The lowest [3,1]G level of four electrons on a many-valley donor of charge 10, by projecting the repulsion

In an isotropic effective-mass model, four electrons with spin and valley labels are bound to a fixed charge Z = 10. In the continuum and in effective hartree, H = Σᵢ(pᵢ²/2 − 10/rᵢ) + Σᵢ<ⱼ 1/rᵢⱼ. The sector [3,1]G has an orbital function of Young symmetry [3,1] (three electrons can share an orbital, but not four), L = 4 and even parity, with multiplets at E₁ ≤ E₂ ≤ …. Enclose E₁.

Bounds and ranges are rounded outwards (lower ends down, upper ends up), with the blocks' levels rounded down. The shares kept and each step's gap come from the printed numbers.

Without repulsion the orbitals lie at −50/n², and [3,1]G begins with 1s³5g at −152; 1s³6g at −151.389. So E₁ ≥ −152. As Z → ∞ the lowest level becomes 1s³5g. The hydrogenic Slater integrals of 1s³5g, in units of Z, are F⁰ = 5/8 for 1s²; F⁰ = 0.04000, G⁴ = 325/3265173504 for 1s5g.

For a projector P on pair functions, Cauchy–Schwarz gives 1/r₁₂ ≥ P(P r₁₂ P)⁻¹P (Bazley). With a single function this replaces ⟨1/r₁₂⟩ by 1/⟨r₁₂⟩. At Z = 10 the six pairs of 1s³5g [3,1]G are:
pair | number | ⟨1/r₁₂⟩ | ⟨r₁₂⟩ | share kept
1s² [2]S | 3 | F⁰ = 6.250 | 0.2188 | 73%
1s5g [1,1]G | 2 | F⁰ − G⁴/9 = 0.4000 | 2.754 | 91%
1s5g [2]G | 1 | F⁰ + G⁴/9 = 0.4000 | 2.754 | 91%
Summed over pairs, that keeps 14.8 of a repulsion of 20.0.

Let P cover all pairs from 1s, 5g, so that an electron outside this set feels no repulsion. Lower all omitted orbitals of each l to the first of them, written for instance ≥6g (Fox). This comparison Hamiltonian splits into blocks. The inner block, with all four in the set, has 13 states, starting at −137.197. The others have infinitely degenerate levels. Here are the lowest few, one for each symmetry of the core, which is named by its largest component:
1s³ [3]S + ≥6g: −136.286 − 50/36 ≥ −137.675
1s² [2]S + ≥2p, ≥4f: −95.429 − 50/4 − 50/16 ≥ −111.054
The first undercuts −137.197, so E₁ ≥ −137.675.

Next we add hydrogenic shells or compact orbitals r^(l+j) exp(−20r), j = 0, 1, …, whose one-electron levels are also replaced by lower bounds. Compact (1,1) means one s and one p in all. At each step E₁ lies above the lesser of the two block columns, and below full CI in the same orbitals, all verified in interval arithmetic. Gaps are relative to 18.973, the best CI energy's rise above −152, and times leave out the integrals and the other moves.
step | added | states | inner block's lowest level | lowest other block | CI | gap | seconds | other moves tried, and their gaps
1 | 1s, 5g | 13 | −137.197 | [3]S + ≥6g at −137.675 | −132.050 | 30% | 0.8 | –
2 | compact (1,1) | 43 | −134.478 | [3]S + ≥6g at −134.956 | −132.355 | 14% | 0.1 | 6g–7g: 27%
3 | compact (2,2,1) | 363 | −133.629 | [3]S + ≥6g at −134.107 | −132.698 | 7.4% | 0.7 | 6g–7g: 11%
4 | 6g–7g | 2719 | −133.699 | [3]S + ≥8g at −133.500 | −132.877 | 4.3% | 2.4 | compact (3,3,2,1): 5.5%
5 | compact (3,3,2,1) | 10089 | −133.442 | [3]S + ≥8g at −133.242 | −132.992 | 2.4% | 5.8 | 8g: 4.3%
6 | compact (5,4,3,2) | 30908 | −133.338 | [3]S + ≥8g at −133.139 | −133.027 | 1.6% | 14 | 8g: 2.4%
Step 4 moves the limiting block's ≥6g to ≥8g, worth 50(1/36 − 1/64) = 0.608, and the bound, now set by the inner block, gains 0.408. Thus −133.338 ≤ E₁ ≤ −133.027, from step 6.

These diagnostics are uncertified, and use unrounded values. The last CI state's repulsion of 18.0 comes mainly from the pair symmetries below. The fourth column is the share that the projection misses in each step's own CI state. The last is how far the lowest inner level, whichever state that then is, falls if this symmetry's repulsion is dropped.
symmetry | pairs | repulsion | missed at steps 1–6 | fall
[2]S | 3.00 | 17.2 | 27%, 6.6%, 3.1%, 3.1%, 2.2%, 1.8% | 17.6
[1,1]G | 2.00 | 0.558 | 9.2%, 9.2%, 9.2%, 0.21%, 0.21%, 0.22% | 0.644
[2]G | 1.00 | 0.279 | 9.2%, 9.2%, 9.2%, 0.21%, 0.21%, 0.22% | 0.302
In all 0.30 is missed, 99% of it in [2]S pairs, against a last gap of 0.311. Traces aside, the CI state (in brackets, the inner block's) has 2.999 (2.999) s and 1.000 (1.000) g electrons, and in unscreened orbitals it includes 69% (70%) 1s³5g and 30% (28%) 1s³6g.

The [3,1]G continuum starts at the lowest [3]S level of three electrons, which a separate calculation puts in [−132.06, −132.05]. So E₁ is bound by 0.96 to 1.29. With the inner block's next level in place of its lowest, the best step gives only E₂ ≥ −133.139, which proves no gap above E₁.

Beyond first order, Δ = E₁ + (38/25)Z² − 1.99500Z lies in [−1.288, −0.977]. Projection and CI at other charges give:
Z = 6 (1s, 5g–7g + 14 compact): E₁ in [−43.989, −43.724], Δ in [−1.239, −0.974]
Z = 18 (1s, 5g–7g + 14 compact): E₁ in [−458.173, −457.542], Δ in [−1.603, −0.972]